The first gap of a non-separable two-dimensional optical lattice, without searching the zone

An atom in the infinite continuum has H = −(∂x² + ∂y²) + V, of period 2π in each coordinate, with

V = −1.5 C₁ − 1.5 C₂ + 0.5 C₃ + 0.6 C₄
C₁ = cos x
C₂ = cos y
C₃ = cos 2x
C₄ = cos x cos y

All quantities are dimensionless, and Eₙ(k) is the nth Bloch level. Bound Δ = min E₂(k) − max E₁(k).

Bounds are rounded outwards (lower ones down, upper ones up). Percentages and bounds on Δ come from the printed numbers.

First compare with separable potentials. For factors in [−1, 1], a product falls short of 1 by at most the sum of their shortfalls, and is at most the mean of their squares. Both bounds are exact at the origin:

−1 + cos x + cos y ≤ C₄ ≤ 1/2 + (1/4) cos 2x + (1/4) cos 2y
V ≥ V₋ = −0.6 − 0.9 cos x + 0.5 cos 2x − 0.9 cos y
V ≤ V₊ = 0.3 − 1.5 cos x + 0.65 cos 2x − 1.5 cos y + 0.15 cos 2y

Their bands are sums of one-dimensional bands, whose edges are periodic or antiperiodic levels. Leaving out the constants:

axis | V₋: band 1 starts above | V₋: band 2 starts above | V₊: band 1 ends below
x | −0.274 | 0.429 | −0.571
y | −0.319 | 0.576 | −0.658

So E₁ ≤ 0.3 − 0.571 − 0.658 = −0.929 and, exciting along x, E₂ ≥ −0.6 + 0.429 − 0.319 = −0.49. That proves Δ ≥ 0.439.

Next put walls at x, y = ±π. Every Bloch state is allowed by free (Neumann) walls, and every state within hard (Dirichlet) walls obeys any Bloch condition. So at all k, E₂ is at least the second free level N₂, and E₁ at most the first hard level D₁. The box's states separate by parity. Term by term V ≥ −(1.5×1 + 1.5×1 + 0.5×1 + 0.6×1) = −4.1, and subdividing the cell proves V ≥ v = −2.21.

The factor cosⁿ(x/2) vanishes on the walls, and has ⟨−∂x²⟩ = n²/(8n − 4) and ⟨cos hx⟩ = n!²/[(n − h)!(n + h)!]. The product with n = 2 and 2 has kinetic energy 1/3 + 1/3, and ⟨C₁⟩ = 2/3, ⟨C₂⟩ = 2/3, ⟨C₃⟩ = 1/6 and ⟨C₄⟩ = 4/9. So D₁ ≤ −0.983, which with the bound from V₋ gives Δ ≥ 0.493.

N₂ is the least of the second all-even free level and the other parities' lowest ones. To see how one is bounded, take the lowest that is odd only in x.

function | kinetic energy t | mean square
f₁ = sin(x/2) | 0.25 | 1/2
f₂ = sin(x/2) cos y | 1.25 | 1/4
f₃ = sin(3x/2) | 2.25 | 1/2
f₄ = sin(3x/2) cos y | 3.25 | 1/4
f₅ = sin(x/2) cos 2y | 4.25 | 1/4
f₆ = sin(5x/2) | 6.25 | 1/2
f₇ = sin(3x/2) cos 2y | 6.25 | 1/4
f₈ = sin(5x/2) cos y | 7.25 | 1/4

C₁f₁ = −(1/2) f₁ + (1/2) f₃
C₂f₁ = f₂
C₃f₁ = −(1/2) f₃ + (1/2) f₆
C₄f₁ = −(1/2) f₂ + (1/2) f₄
Vf₁ = 0.75 f₁ − 1.8 f₂ − f₃ + 0.3 f₄ + 0.25 f₆
C₁f₂ = −(1/2) f₂ + (1/2) f₄
C₂f₂ = (1/2) f₁ + (1/2) f₅
C₃f₂ = −(1/2) f₄ + (1/2) f₈
C₄f₂ = −(1/4) f₁ + (1/4) f₃ − (1/4) f₅ + (1/4) f₇
Vf₂ = −0.9 f₁ + 0.75 f₂ + 0.15 f₃ − f₄ − 0.9 f₅ + 0.15 f₇ + 0.25 f₈

Orthogonal to f₁ and f₂, H ≥ t + v ≥ 2.25 − 2.21 = 0.04. So E = −0.75 is a lower bound if the Schur complement of H − E on f₁ and f₂ is nonnegative. Each other function lowers that by at most the product of its couplings over t + v − E, which leaves 1/2 × [[a, b], [b, c]], with
a = 1.75 − 1/0.79 − 0.045/1.79 − 0.0625/4.79 ≥ 0.445
c = 1.375 − 0.0225/0.79 − 0.5/1.79 − 0.405/2.79 − 0.01125/4.79 − 0.03125/5.79 ≥ 0.914
|b| = |−0.9 + 0.15/0.79 + 0.15/1.79| ≤ 0.627
As a > 0 and ac ≥ b², this level is at least −0.75. That is no better than the −0.49 from V₋.

In large bases of sines and cosines, Ritz's method and a Schur complement, with V ≥ −2.21 on the omitted functions, give:

walls | first function | its energy | lowest level | second level
free | 1 | 0 | [−1.086, −1.085] | [0.641, 0.642]
free | sin(y/2) | 1 | [−0.002, −0.001] | –
free | sin(x/2) | 1 | [−0.26852, −0.26851] | –
free | sin(x/2) sin(y/2) | 2.15 | [1.063, 1.064] | –
hard | cos(x/2) cos(y/2) | −0.85 | [−1.02482, −1.02481] | –

So N₂ ≥ −0.26852, from the sin(x/2) level, D₁ ≤ −1.02481, and Δ ≥ 0.75629. Conversely, E₂ ≤ −0.26851 at k = (1/2, 0) and E₁ ≥ −1.02482 at (1/2, 1/2), so Δ ≤ 0.75631. Reflected in the walls, a box's states are Bloch states, and here the walls lose nothing within the precision. Smaller bases, with at least one function for each level, fall short of that upper bound on Δ as follows.

kinetic energy up to | free functions | N₂ ≥ | D₁ ≤ | Δ ≥ | relative shortfall | time
1 | 6 | −1.73 | −0.84 | −0.89 | 218% | 8 ms
2.5 | 13 | −0.57 | −1.01 | 0.44 | 42% | 18 ms
5 | 22 | −0.272 | −1.016 | 0.744 | 1.6% | 9 ms
10 | 39 | −0.26866 | −1.02464 | 0.75598 | 0.044% | 9 ms
20 | 71 | −0.26852 | −1.02481 | 0.75629 | 0.0026% | 10 ms

Moving one pair of walls to 0 and 2π gives N₂ ≥ −1.05 and D₁ ≤ −0.256 for x; N₂ ≥ −1.063 and D₁ ≤ 0.017 for y. Each of these fails to separate the bands.